Lehmann's bounds on four ¹Σ⁺ levels of BH₃⁶⁺ (line with spacings R, 2R and R, R = 1.25 bohr)

Two electrons move in the continuum around fixed nuclei: H(1), B, H(2) and H(3) lie on a line in that order, with spacings R, 2R and R, where R = 1.25. In atomic units Ĥ = h₁ + h₂ + 1/r₁₂, with h = −∇²/2 − 1/r_H(1) − 5/r_B − 1/r_H(2) − 1/r_H(3). Energies omit the nuclear repulsion, 1/1.25 + 5/1.25 + 5/2.5 + 1/3.75 + 5/3.75 + 1/5 = 8.6. The point group is C∞v, of whose rotations about the z axis only multiples of 45° are used to sort the states. In the sector ¹Σ⁺ (totally symmetric), the levels are E₀ ≤ E₁ ≤ …, with each multiplet counted once. Enclose the lowest few together.

Energy bounds are rounded outwards (lower ones and ρ down, upper ones up), and certified gaps are rounded up. Heights above E₀ and their percentages come from the printed bounds.

The states of h below −2.21 are counted by the eigenvalues above 1 of its Birman–Schwinger kernel. Expanding that in 1540 Sturmians, with a bound on the rest, shows that eigenvalue number 16 is at most 0.945, so there are only 15: 7×σ + 3×π + δ. Gaussian orbitals |i⟩ approximate those, and 7×σ + 3×π + δ more allow for correlation. Bounds on their residuals prove h ≥ Σ eᵢ|i⟩⟨i| − 2.21(1 − P), where P projects on all 30. These are the main ones used below, with their radius about the centre of charge, their mean inverse distance from each kind of centre (which shows where they sit) and their e:

orbital | √⟨r²⟩ | ⟨1/r_H(1)⟩ | ⟨1/r_B⟩ | ⟨1/r_H(2)⟩ | ⟨1/r_H(3)⟩ | e
1σ | 0.717 | 0.80 | 5.00 | 0.40 | 0.27 | −13.969
2σ | 1.57 | 1.41 | 1.24 | 0.32 | 0.23 | −4.938
3σ | 1.11 | 0.53 | 1.24 | 0.53 | 0.32 | −4.468
4σ | 2.2 | 0.32 | 0.50 | 1.26 | 0.77 | −3.316
5σ | 2.1 | 1.01 | 0.75 | 0.37 | 0.30 | −2.796
6σ | 2.7 | 0.56 | 0.59 | 0.43 | 0.49 | −2.460
7σ | 2.7 | 0.35 | 0.58 | 0.50 | 0.61 | −2.336

Without repulsion a configuration has its bare energy, the sum of its e. A state with an electron outside P is only known to lie above −13.969 − 2.21 = −16.179, a ceiling on every bound from these orbitals. Bazley's projection restores part of the repulsion: by Cauchy–Schwarz, 1/r₁₂ is at least the operator that is (Q r₁₂ Q)⁻¹ on a set Q of configurations and 0 elsewhere, so that replacement lowers every level.

Alone in Q, a configuration is lifted by 1/⟨r₁₂⟩, which is less than its true ⟨1/r₁₂⟩, while the others stay at their bare energies. The lowest few are:

sector | configuration | bare | ⟨r₁₂⟩ | bare + 1/⟨r₁₂⟩ | ⟨1/r₁₂⟩
¹Σ⁺ | (1σ)² | −13.969 − 13.969 = −27.938 | 0.4376 | −25.65 | 3.13
¹Σ⁺ | 1σ 2σ | −13.969 − 4.938 = −18.907 | 1.061 | −17.96 | 1.26
¹Σ⁺ | 1σ 3σ | −13.969 − 4.468 = −18.437 | 1.193 | −17.60 | 1.19
¹Σ⁺ | 1σ 4σ | −13.969 − 3.316 = −17.285 | 2.553 | −16.89 | 0.493
¹Σ⁺ | 1σ 5σ | −13.969 − 2.796 = −16.765 | 1.762 | −16.20 | 0.761
¹Σ⁺ | 1σ 6σ | −13.969 − 2.460 = −16.429 | 2.457 | −16.02 | 0.592
¹Σ⁺ | 1σ 7σ | −13.969 − 2.336 = −16.305 | 2.713 | −15.94 | 0.550

That projection supplies a ρ ≤ Eₙ. Take the lowest n Ritz functions ψ of K correlated Gaussians, with upper bounds λ and residuals r = (Ĥ − λ)ψ. If their matrix of (Ĥ − x)(Ĥ − ρ) has k negative eigenvalues, then at least k levels lie between x and ρ, so Eₙ₋ₖ > x. That is Lehmann's bound. Even with half its kinetic energy, h is certified to stay above −30. So with T the electrons' kinetic energy and any s > 0, Ĥ + c ≥ (T + s)/2 for c = 60 + s/2. Dividing the product by Ĥ + c gives a weighted bound, in which (ρ + c)μ takes the place of ‖r‖² when x is near λ, for a certified μ ≥ 2⟨r|(T + s)⁻¹|r⟩. For comparison, "one by one" estimates the gap from applying that to single functions from the top down, each taking as its ρ the better of the result for the level above and Bazley's bound on it.

¹Σ⁺ has 14·15/2 (σ⊗σ) + 6·7/2 (π⊗π) + 2·3/2 (δ⊗δ) = 129 configurations. With Q made from the lowest orbitals:

orbitals | size of Q | E₀ ≥ | E₁ ≥ | E₂ ≥ | E₃ ≥ | E₄ ≥
1 | 1 | −25.653 | −18.907 | −18.437 | −17.285 | −16.765
2 | 3 | −25.632 | −18.437 | −17.950 | −17.285 | −16.765
3 | 6 | −25.586 | −17.951 | −17.566 | −17.285 | −16.765
5 | 7 | −25.582 | −17.949 | −17.562 | −17.285 | −16.765
7 | 16 | −25.574 | −17.934 | −17.546 | −16.860 | −16.429
15 | 35 | −25.552 | −17.901 | −17.521 | −16.838 | ceiling
21 | 77 | −25.478 | −17.848 | −17.478 | −16.819 | ceiling
30 | 129 | −25.169 | −17.790 | −17.423 | −16.798 | ceiling

Take n = 4, ρ = −16.179, s = 20 and c = 70. In brackets is each Ritz value's gap to its weighted lower bound, with both rounded outwards:

K | λ₀ | λ₁ | λ₂ | λ₃ | seconds
8 | −24.493 (38.868) | −17.188 (28.324) | −16.926 (24.577) | −16.293 (13.593) | 0.4
16 | −24.895 (6.403) | −17.561 (8.775) | −17.278 (8.390) | −16.634 (5.542) | 0.7
32 | −24.954 (0.192) | −17.730 (3.765) | −17.375 (2.156) | −16.736 (1.943) | 1.5
64 | −24.965 (0.024) | −17.756 (0.314) | −17.394 (0.391) | −16.778 (0.803) | 4.6
128 | −24.9663 (0.0040) | −17.760 (0.030) | −17.396 (0.030) | −16.783 (0.116) | 14
256 | −24.96661 (0.00032) | −17.7612 (0.0041) | −17.3971 (0.0039) | −16.784 (0.018) | 46

At K = 256, the certified gaps compare with the estimates from the matrix's diagonal alone:

level | ‖r‖²/(ρ − λ) | unweighted gap | μ(ρ + c)/(ρ − λ) | weighted gap | one by one
E₀ | 5.34/8.78761 ≈ 0.61 | 0.74 | 5.05×10⁻⁵·53.821/8.78761 ≈ 0.00031 | 0.00032 | 0.00037
E₁ | 6.58/1.5822 ≈ 4.2 | 7.7 | 0.000118·53.821/1.5822 ≈ 0.0040 | 0.0041 | 0.017
E₂ | 4.43/1.2181 ≈ 3.6 | 4.6 | 8.72×10⁻⁵·53.821/1.2181 ≈ 0.0039 | 0.0039 | 0.0077
E₃ | 5.28/0.605 ≈ 8.7 | 4.3 | 0.000192·53.821/0.605 ≈ 0.017 | 0.018 | 0.017

level | leading configurations (uncertified) | best enclosure | height above E₀
E₀ | (1σ)² 98% | [−24.96693, −24.96661] | —
E₁ | 1σ 2σ 95% | [−17.7653, −17.7612] | [7.20131, 7.20573] (±0.031%)
E₂ | 1σ 3σ 87%, 1σ 4σ 9% | [−17.4010, −17.3971] | [7.56561, 7.56983] (±0.028%)
E₃ | 1σ 4σ 86%, 1σ 3σ 7% | [−16.798, −16.784] (Bazley's) | [8.16861, 8.18293] (±0.088%)